Temple's bound for H₈⁷⁺ as a piece of the diamond lattice

Nuclei 1–8, each of charge 1, are fixed at (0,1,3), (1,0,2), (1,2,0), (2,1,1), (2,3,3), (3,2,2), (3,4,0) and (4,3,1), in units of 2/√3. An electron in ℝ³, at distances r₁, …, r₈ from them, has H = −½Δ − 1/r₁ − … − 1/r₈ in atomic units. We enclose its ground energy E from a trial function's mean ⟨H⟩ and variance σ².

Bounds are rounded outwards (lower ones down, upper ones up), and gaps come from the printed numbers. Each basis's ⟨H⟩ and Eckart's numerator are rounded up, and ρ and Eckart's denominator down.

The point group C₂ makes the sites within {1,7}, {2,8}, {3,5} and {4,6} equivalent. The distances, which the sums use unrounded, are
site | to 1 | to 2 | to 3 | to 4 | to 5 | to 6 | to 7 | to 8 | others' charge/distance, summed | ⟨H⟩ in its 1s orbital
1 | 0 | 2 | 3.83 | 3.27 | 3.27 | 3.83 | 6 | 5.66 | 1.98 | −2.45
2 | 2 | 0 | 3.27 | 2 | 3.83 | 3.27 | 5.66 | 5.03 | 2.25 | −2.69
3 | 3.83 | 3.27 | 0 | 2 | 3.83 | 3.27 | 3.27 | 3.83 | 2.20 | −2.67
4 | 3.27 | 2 | 2 | 0 | 3.27 | 2 | 3.83 | 3.27 | 2.68 | −3.09

The ground state has no node, so the group leaves it unchanged, and all trial functions below are invariant too. If ρ is at most the next level of that symmetry, then ⟨(H−E)(H−ρ)⟩ ≥ 0, so E ≥ ⟨H⟩ − σ²/(ρ − ⟨H⟩) once ⟨H⟩ < ρ. Birman–Schwinger with N Sturmian shells on each of the 8 sites and a bounded tail certifies these floors under the first three such levels:
N | lowest | second | third | time
2 | −5.61 | −5.58 | −5.55 | 50 ms
4 | −3.57 | −3.18 | −3.04 | 70 ms
6 | −3.39 | −2.75 | −2.68 | 0.2 s
8 | −3.37 | −2.67 | −2.63 | 1.1 s
9 | −3.358 | −2.651 | −2.624 | 2.1 s
So take ρ = −2.66.

As a first trial function u, add up
e^(−1.2rᵢ²) for i = 1,7;
−e^(−0.15rᵢ²) + 3e^(−1.2rᵢ²) for i = 2,8;
2e^(−1.2rᵢ²) for i = 3,5;
2e^(−0.15rᵢ²) + 10e^(−1.2rᵢ²) for i = 4,6.
With T = −½Δ and V = T − H, normalized u has ⟨T⟩ = 0.734, ⟨V⟩ = 3.925, ‖Tu‖² = 1.723, 2⟨Tu,Vu⟩ = 7.502 and ⟨V²⟩ = 16.814. So ⟨H⟩ is in [−3.192, −3.191] and σ² = ‖Hu‖² − ⟨H⟩² ≈ 1.723 − 7.502 + 16.814 − 10.183, from unrounded integrals, is at most 0.853, which gives E ≥ −3.192 − 0.853/0.531 ≥ −4.80.

Now give each site Gaussians with exponents 0.03×2.5ʲ, j = 0–31 for s, 1–10 for p, 1–6 for d and 2–4 for f, and keep their combinations of that symmetry; the interval integrals take 54 s. Temple uses the Ritz vector, and Lehmann's bound is Temple's maximized over the basis, which grows in j or in angular momentum, whichever gives the smaller σ². The split is the percentage of σ² within 0.1 of a site, from 0.1 to 1, and beyond 1 (uncertified).
basis | size | ⟨H⟩ | σ² ≤ | split | Temple | Lehmann | its gap/(−E)
s, j≤3 | 16 | −3.248 | 0.521 | 31/50/19 | −4.14 | −4.06 | 24%
s, j≤6 | 28 | −3.297 | 0.328 | 65/19/16 | −3.82 | −3.76 | 14%
s, j≤10 | 44 | −3.298 | 0.130 | 37/22/41 | −3.51 | −3.49 | 5.7%
sp, j≤10 | 164 | −3.3487 | 0.0463 | 93/3/4 | −3.416 | −3.411 | 1.9%
sp, j≤15 | 184 | −3.3487 | 0.00749 | 63/12/25 | −3.360 | −3.359 | 0.31%
sp, j≤20 | 204 | −3.34879 | 0.00330 | 16/28/56 | −3.3536 | −3.3530 | 0.13%
spd, j≤20 | 324 | −3.34940 | 0.000742 | 63/15/22 | −3.3505 | −3.3505 | 0.033%
spd, j≤25 | 344 | −3.349403 | 0.000335 | 18/34/48 | −3.34989 | −3.34983 | 0.013%
spdf, j≤25 | 428 | −3.349438 | 7.54×10⁻⁵ | 65/17/18 | −3.34955 | −3.34954 | 0.0030%
spdf, j≤31 | 452 | −3.3494382 | 3.13×10⁻⁵ | 16/41/43 | −3.349484 | −3.349477 | 0.0012%
In the last row Temple's bound is 3.13×10⁻⁵/0.689 ≈ 4.5×10⁻⁵ under ⟨H⟩, and beats the Sturmian floor −3.358.

Raising the top exponent from 286 to 27940 divides σ² by 6.2 and lifts Temple's bound by 0.056, while the unrounded ⟨H⟩ moves by 6×10⁻⁶. A missing cusp costs variance in proportion to (charge × ψ)² at the site. The best ψ has |ψ| = 0.045 at {1,7}, |ψ| = 0.13 at {2,8}, |ψ| = 0.13 at {3,5} and |ψ| = 0.42 at {4,6}, which, counting every site, predicts shares of 1%, 8%, 8% and 83%; within 0.1 of the sites, the row sp, j≤10 has 1%, 8%, 8% and 83%.

Leaving out some of the 452 functions moves the two unrounded bounds as follows:
left out | ⟨H⟩ rises by | Lehmann falls by
j>10 | 5.7×10⁻⁶ | 0.056
exponents up to 0.075 | 1.7×10⁻⁷ | 1.4×10⁻⁶
p | 0.0012 | 0.011
d | 0.00011 | 0.00092
f | 3.5×10⁻⁵ | 0.00029
those on {1,7} | 0.00046 | 0.00075
those on {2,8} | 0.0030 | 0.0045
those on {3,5} | 0.0033 | 0.0071
those on {4,6} | 0.041 | 0.081

The second level's floor from N = 2, −5.58, is under E itself and can't serve as ρ. With ρ = −3.18 from N = 4, Temple's last gap would be 0.00018 in place of 4.5×10⁻⁵. Ignoring symmetry, ρ couldn't exceed the first excited level, about −2.964 (uncertified), which would widen the gap at least 1.7-fold. Lehmann's method can't use the third floor, −2.63, as the second Ritz value, −2.629, isn't clearly under it. By Eckart's inequality, at most (⟨H⟩ − E)/(ρ − E) ≤ 3.9×10⁻⁵/0.689 ≤ 5.7×10⁻⁵ of the last Ritz vector's squared norm lies outside the true state. Altogether −3.349477 ≤ E ≤ −3.3494382.